Bounds on the magnetization curve of the spin-3/2 Heisenberg antiferromagnet on the trillium lattice

Spins 3/2 sit on the infinite trillium lattice (a chiral cubic net with three triangles at each site). Its 3D cell has four sites (A1 to A4), and A2(0,0,−1) is A2 shifted by (0,0,−1) cells. Each cell's twelve bonds are equivalent, with J = 1: A1–A2, A1–A2(0,0,−1), A1–A3, A1–A3(0,1,0), A1–A4, A1–A4(1,0,0), A2–A3, A2–A3(1,0,0), A2–A4(1,0,1), A2–A4(1,−1,1), A3–A4(0,−1,0), A3–A4(0,−1,1).
H = Σ J Sᵢ·Sⱼ − h Σ Sᶻᵢ counts each bond once, with ħ = 1. Bound the ground-state energy per site e at every h ≥ 0, and the field h* at which all spins become polarized.

Decimal bounds and ranges are rounded outwards (lower ends down, upper ends up). Gaps come from the rounded bounds.

Let c be the mean of ⟨S·S⟩ over the bonds, and m that of ⟨Sᶻ⟩. Then e = 3c − hm. A piece with total spin T has Tᶻ ≤ T, so any rising line under its levels, plotted against T, is an operator inequality in Tᶻ. Averaged over the piece's symmetry copies, it holds for these means in any state. S₁, S₂, … are a piece's spins as listed, and a sum of spins shares its letter with its quantum number.

The bond A1–A2 has levels −15/4, −11/4, −3/4, 9/4 at T = 0, 1, 2, 3, so c ≥ max[−15/4, 2m − 15/4, 4m − 19/4, 6m − 27/4].
(a) On the triangle {A1, A2, A3}, T = S₁+S₂+S₃ gives S₁·S₂ + S₁·S₃ + S₂·S₃ = (1/2)T(T+1) − 45/8. Its lowest level for each T is −21/4, −15/4, −5/4, 9/4, 27/4 at T = 1/2, 3/2, 5/2, 7/2, 9/2, and Tᶻ averages to 3m. So
  3c ≥ max[−21/4, (9/2)m − 6, (15/2)m − 15/2, (21/2)m − 10, (27/2)m − 27/2].

Minimizing e under these, with c ≤ 9/4 and |m| ≤ 3/2, gives a broken line:
h | optimal c | optimal m | e ≥
0 to 9/2 | −7/4 | 1/6 | −21/4 − (1/6)h
9/2 to 15/2 | −5/4 | 1/2 | −15/4 − (1/2)h
15/2 to 21/2 | −5/12 | 5/6 | −5/4 − (5/6)h
21/2 to 27/2 | 3/4 | 7/6 | 9/4 − (7/6)h
above 27/2 | 9/4 | 3/2 | 27/4 − (3/2)h
As e is concave in h, and its slope is at least −3/2, only the corners need proof, each by a positive combination of the inequalities:
  h = 0: e = 3c ≥ −21/4
  h = 9/2: e = (3/2)(2c − 3m) ≥ −6
  h = 15/2: e = (3/2)(2c − 5m) ≥ −15/2
  h = 21/2: e = (3/2)(2c − 7m) ≥ −10
  h = 27/2: e = (3/2)(2c − 9m) ≥ −27/2

Trial states give upper bounds. In the cone state the spins have azimuth 0° at A1, 120° at A2, 240° at A3, 120° at A4, advancing by 0°, 0° and 240° per cell along the axes, and one polar angle θ. So e ≤ −(27/8) sin²θ + (27/4) cos²θ − (3/2)h cos θ, which is least at cos θ = (2/27)h, up to 1.
State 1 has all spins up: c = 9/4 and m = 3/2, so e ≤ 27/4 − (3/2)h.

The pieces are added one at a time below. Gaps are relative to 3.375, the size of the trial energy at h = 0. The last column is what the inequalities allow once e is at most the trial energy, before that is rounded.
h | e ≥ from bonds | with (a) | e ≤ | gap | m over its saturated value
0 | −11.250 | −5.250 | −3.375 (cone) | 56% | ≤ 0.37
2 | −11.250 | −5.584 | −3.597 (cone) | 59% | ≤ 0.48
4 | −11.250 | −5.917 | −4.263 (cone) | 49% | ≤ 0.59
6 | −11.250 | −6.750 | −5.375 (cone) | 41% | 0.01 to 0.69
8 | −12.250 | −7.917 | −6.930 (cone) | 29% | 0.17 to 0.80
10 | −13.250 | −9.584 | −8.930 (cone) | 19% | 0.38 to 0.88
12 | −14.250 | −11.750 | −11.375 (cone) | 11% | 0.61 to 0.95

Above h = 27/2 the lower bound equals the polarized state's energy, so h* ≤ 27/2 = 13.5. The cone is lower than that state up to h = 27/2. So h* = 27/2 exactly.